The third electron miniband of a nonpolar ZnO/MgZnO superlattice with ten layers in 12.6 nm

At zero in-plane momentum, an electron's envelope u(z) has H = −(d/dz) p (d/dz) + V, with p = (38.1/m) meV nm² for a relative mass m. These model layers repeat without end:

layer | material | d (nm) | V (meV) | m
1 | Mg0.3Zn0.7O | 1.2 | 420 | 0.3
2 | ZnO | 2 | 0 | 0.24
3 | Mg0.3Zn0.7O | 1 | 420 | 0.3
4 | ZnO | 1.5 | 0 | 0.24
5 | Mg0.3Zn0.7O | 1 | 420 | 0.3
6 | ZnO | 1.2 | 0 | 0.24
7 | Mg0.3Zn0.7O | 0.5 | 420 | 0.3
8 | ZnO | 1.5 | 0 | 0.24
9 | Mg0.3Zn0.7O | 1.2 | 420 | 0.3
10 | ZnO | 1.5 | 0 | 0.24

Enclose miniband 3 for all Bloch vectors, in meV.

All bounds are rounded outwards (lower ones down, upper ones up). Widths, gaps and percentages come from the printed bounds.

A free (Neumann) cut lets u jump, so it can only lower the levels. A hard (Dirichlet) one forces u = 0, and can only raise them. Neither leaves any dependence on the Bloch vector. Cutting all ten interfaces leaves boxes with levels V + p(jπ/d)², from j = 0 if free and j = 1 if hard. Here p ≈ 127.0, 158.75, 127.0, 158.75, 127.0, 158.75, 127.0, 158.75, 127.0, 158.75 and pπ²/d² ≈ 870.4, 391.7, 1253, 696.4, 1253, 1088, 5014, 696.4, 870.4, 696.4. Rounded outwards, the free levels start 0, 0, 0, 0 and the hard ones 392, 697, 697, 697.

Cutting through the middles of layers 1, 3, 5, 7 and 9 leaves five wells.

between layers | lowest free levels ≥ | lowest hard levels ≤
1 and 3 | 106.2, 406.3 | 169.9, 683.2
3 and 5 | 134.6, 529.5 | 254.6, 1030.5
5 and 7 | 136.8 | 400.7
7 and 9 | 117.7, 539.9 | 287.5
9 and 1 | 145.0 | 233.7, 933.5

Sorted, these put miniband 3 in [134.6, 254.6] and miniband 4 above 136.8, which doesn't separate them.

Each level is certified by a count. A layer's solution with end values u and w gives ⟨H − E⟩ = a(u² + w²) − 2buw, where q = √(|E − V|/p), a = pq cot qd and b = pq/sin qd (hyperbolic if E < V). Adding these forms gives an exact Schur complement, a cyclic matrix in which neighbouring interfaces couple by −b (the last by +b if u is antiperiodic). So the levels below E number Σ ⌊qd/π⌋, over layers with E > V, plus that matrix's negative pivots (Wittrick–Williams).

By Floquet theory the bottom of miniband 3 is the third periodic level. At E = 172.9, with p and q unrounded in the later columns:

layer | E − V | q | qd | a | b
1 | −247.1 | 1.3949 | 1.674 | 190.062 | 68.861
2 | 172.9 | 1.0436 | 2.087 | −94.076 | 190.521
3 | −247.1 | 1.3949 | 1.395 | 200.341 | 93.566
4 | 172.9 | 1.0436 | 1.565 | 0.890 | 165.676
5 | −247.1 | 1.3949 | 1.395 | 200.341 | 93.566
6 | 172.9 | 1.0436 | 1.252 | 54.619 | 174.445
7 | −247.1 | 1.3949 | 0.697 | 293.907 | 234.520
8 | 172.9 | 1.0436 | 1.565 | 0.890 | 165.676
9 | −247.1 | 1.3949 | 1.674 | 190.062 | 68.861
10 | 172.9 | 1.0436 | 1.565 | 0.890 | 165.676

From the interface before layer 1, the diagonal is 190.952, 95.986, 106.265, 201.231, 201.231, 254.960, 348.526, 294.797, 190.952, 190.952 and the corner entry −165.676. These rounded entries have pivots 191, 71.2, −404, 223, 78.1, 143, 136, −111, 438, 0.48, of the same signs as the exact ones, so the count is 0 + 2 = 2 and the bottom is above 172.9.

The top of miniband 3 is the third antiperiodic level. At E = 189.4:

layer | E − V | q | qd | a | b
1 | −230.6 | 1.3475 | 1.617 | 185.17 | 70.72
2 | 189.4 | 1.0923 | 2.185 | −122.16 | 212.11
3 | −230.6 | 1.3475 | 1.347 | 195.92 | 95.39
4 | 189.4 | 1.0923 | 1.638 | −11.74 | 173.80
5 | −230.6 | 1.3475 | 1.347 | 195.92 | 95.39
6 | 189.4 | 1.0923 | 1.311 | 46.14 | 179.43
7 | −230.6 | 1.3475 | 0.674 | 291.32 | 235.75
8 | 189.4 | 1.0923 | 1.638 | −11.74 | 173.80
9 | −230.6 | 1.3475 | 1.617 | 185.17 | 70.72
10 | 189.4 | 1.0923 | 1.638 | −11.74 | 173.80

From the interface before layer 1, the diagonal is 173.43, 63.01, 73.76, 184.18, 184.18, 242.06, 337.46, 279.58, 173.43, 173.43 and the corner entry 173.80. These rounded entries have pivots 173, 34.2, −1243, 192, 26.4, −102, 653, 194, 18.1, −0.46, of the same signs as the exact ones, so the count is 0 + 3 = 3 and the top is below 189.4.

Bisecting on the same count gives the levels for each choice of cut:

cut at | bottom ≥ | top ≤ | excess over the last row's width | time
every interface | 0 | 697 | 4158% | –
every barrier | 134.6 | 254.6 | 633% | 0.3 s
middle of layer 1 only | 164.5 | 189.5 | 53% | 81 ms on average
middle of layer 2 only | 140.8 | 191.1 | 207% | –
middle of layer 3 only | 159.3 | 189.4 | 84% | –
middle of layer 4 only | 171.5 | 190.1 | 14% | –
middle of layer 5 only | 164.4 | 190.7 | 61% | –
middle of layer 6 only | 163.7 | 190.5 | 64% | –
middle of layer 7 only | 149.4 | 189.5 | 145% | –
middle of layer 8 only | 156.8 | 189.6 | 100% | –
middle of layer 9 only | 164.7 | 191.0 | 61% | –
middle of layer 10 only | 172.92 | 190.27 | 6.0% | –
no cut | 172.97 | 189.34 | – | 77 ms

The free cut in layer 7 loses about 24 at the bottom. Adding γu² just after it and subtracting γu² just before it changes nothing in the uncut crystal, but makes the bound 172.67 at γ = −380, 172.97 at γ = −770 and 172.89 at γ = −1500 meV nm. These γ are chosen from the uncut crystal's edge state, as about half, once and twice its p(du/dz)/u ≈ −765 there.

With no cut, the bottom is also at most 172.98 and the top at least 189.33, so the width lies in [16.35, 16.37]. Miniband 2 ends in [140.89, 140.90], so the gap below lies in [32.07, 32.09]. Miniband 4 starts in [191.08, 191.09], so the gap above lies in [1.74, 1.76].